Is there a bond in the 9lπ state of BH⁵⁺?

An electron in ℝ³ has H = −½Δ − 5/r_A − 1/r_B in atomic units, with A and B fixed R apart. In ξ = (r_A+r_B)/R and η = (r_B−r_A)/R, the level that becomes 9l in the united atom, 9lπ, has axial angular momentum m = 1, no node in ξ and 7 nodes in η. With its energy E(R), does W = E + 5/R have a well, or dip under its limit at infinite R?

Bounds are rounded outwards (lower ones down, upper ones up), with the well's depth rounded down and distances after "good to" up. The percentage comes from the printed numbers.

The levels 2pπ, 3dπ, … differ only in η nodes and never cross. At large R the first 7 go to A's n = 2 to 8, so 9lπ ends at −25/162 on A, with n = 9 and parabolic numbers n₁ = 0, n₂ = 7. There W ≈ −25/162 + 4/R − 189/(10R²) − 8667/(25R³) (uncertified), which repels at long range through the charges 1 and 4 of the fragments.

With E = −2p²/R², 2r_Ar_B(H−E) is the sum of X = −∂(ξ²−1)∂ + 1/(ξ²−1) + p²(ξ²−1) − 6Rξ on ξ > 1 and Y = −∂(1−η²)∂ + 1/(1−η²) + p²(1−η²) − 4Rη on |η| < 1. X's lowest eigenvalue α and Y's eighth β grow with p and cancel at the level, so 9lπ lies above a trial energy exactly when α + β > 0 there. On Laguerre and Legendre series, X and Y are diagonal plus a sum of squares. Dropping the squares beyond a cut gives exact floors under α and β, and zeroing the coefficients beyond it gives ceilings.
An uncertified scan of the curve suggests three distances, and their energies the trial value W = −0.125, where p² = 2.5R + 0.0625R²:
R = 50, p² ≈ 281.25: α ≥ −251 and β ≥ 252, so α + β ≥ 1.
R = 60, p² ≈ 375.00: α ≤ −301.001 and β ≤ 300.996, so α + β ≤ −0.005.
R = 70, p² ≈ 481.25: α ≥ −351.141 and β ≥ 351.144, so α + β ≥ 0.003.
So W is under −0.125 at 60 but above it at 50 and 70, and has a minimum between. Shorter cuts at N Laguerre and L Legendre terms show how many that takes:
N | L | W(50) ≥ | W(60) ≤ | W(70) ≥ | well? | time
2 | 19 | −0.134071 | −0.112533 | −0.447713 | undecided | 10 ms
2 | 21 | −0.132647 | −0.124163 | −0.257950 | undecided | 10 ms
2 | 24 | −0.127206 | −0.124894 | −0.129287 | undecided | 10 ms
3 | 24 | −0.123813 | −0.125010 | −0.125019 | undecided | 10 ms
3 | 27 | −0.123362 | −0.125010 | −0.125019 | undecided | 10 ms
4 | 30 | −0.123332 | −0.125012 | −0.124995 | yes | 20 ms

Closer triples narrow it. W(52) is at least 0.0017 under W(50) and 1.5×10⁻⁵ under W(54). W(51.6) is at least 7.0×10⁻⁵ under W(51.4) and 1.7×10⁻⁶ under W(51.8). W(51.52) is at least 6.7×10⁻⁸ under W(51.5) and 6.1×10⁻⁸ under W(51.54). So a minimum lies within 0.02 of 51.52, where W ≤ −0.1250613.

Here are more enclosures along 9lπ. The kinetic energy T, and W's slope, which the virial theorem gives as −(W+T)/R from unrounded values, are uncertified.
R | E | W + 25/162 | T | slope
31 | [−0.2556, −0.2555] | [0.0600, 0.0602] | 0.165 | −0.0023
41 | [−0.2330, −0.2329] | [0.0432, 0.0434] | 0.173 | −0.0015
52 | [−0.221212, −0.221211] | [0.029262, 0.029264] | 0.125 | 8.8×10⁻⁶
64 | [−0.203128, −0.203127] | [0.029317, 0.029319] | 0.125 | 2.0×10⁻⁶
86.9 | [−0.182526, −0.182525] | [0.029332, 0.029334] | 0.125 | −7×10⁻¹⁰
130 | [−0.163455, −0.163454] | [0.029327, 0.029329] | 0.125 | −1.1×10⁻⁷

To cover the gaps between these points, note that the product RE falls as R grows, with slope −T. So a floor under E at R keeps W ≥ −0.12512 inwards as far as (RE + 5)/(−0.12512):
E(86.9) ≥ −0.18253 gives RW ≥ −10.861857, good to 86.812.
E(86.812) ≥ −0.18259 gives RW ≥ −10.85100308, good to 86.725.
E(86.725) ≥ −0.18265 gives RW ≥ −10.84032125, good to 86.64.
E(86.64) ≥ −0.1827 gives RW ≥ −10.829128, good to 86.55.
E(86.55) ≥ −0.18276 gives RW ≥ −10.817878, good to 86.461.
E(86.461) ≥ −0.18282 gives RW ≥ −10.80680002, good to 86.372.
E(86.372) ≥ −0.18288 gives RW ≥ −10.79571136, good to 86.283.
E(86.283) ≥ −0.18294 gives RW ≥ −10.78461202, good to 86.195.
E(86.195) ≥ −0.183 gives RW ≥ −10.773685, good to 86.107.
E(86.107) ≥ −0.18306 gives RW ≥ −10.76274742, good to 86.02.
In all, 643 steps reach 0, the shortest 0.023 long at R = 51.5.

So the least W for R ≤ 86.9 is in [−0.12512, −0.1250613], a gap of 81% of the depth 7.28×10⁻⁵ that comes next. Leaving the well outwards costs at least 7.28×10⁻⁵ hartree, as W(86.9) ≥ −0.1249885. Its bottom is at least 0.029 above −25/162, so this well is only metastable.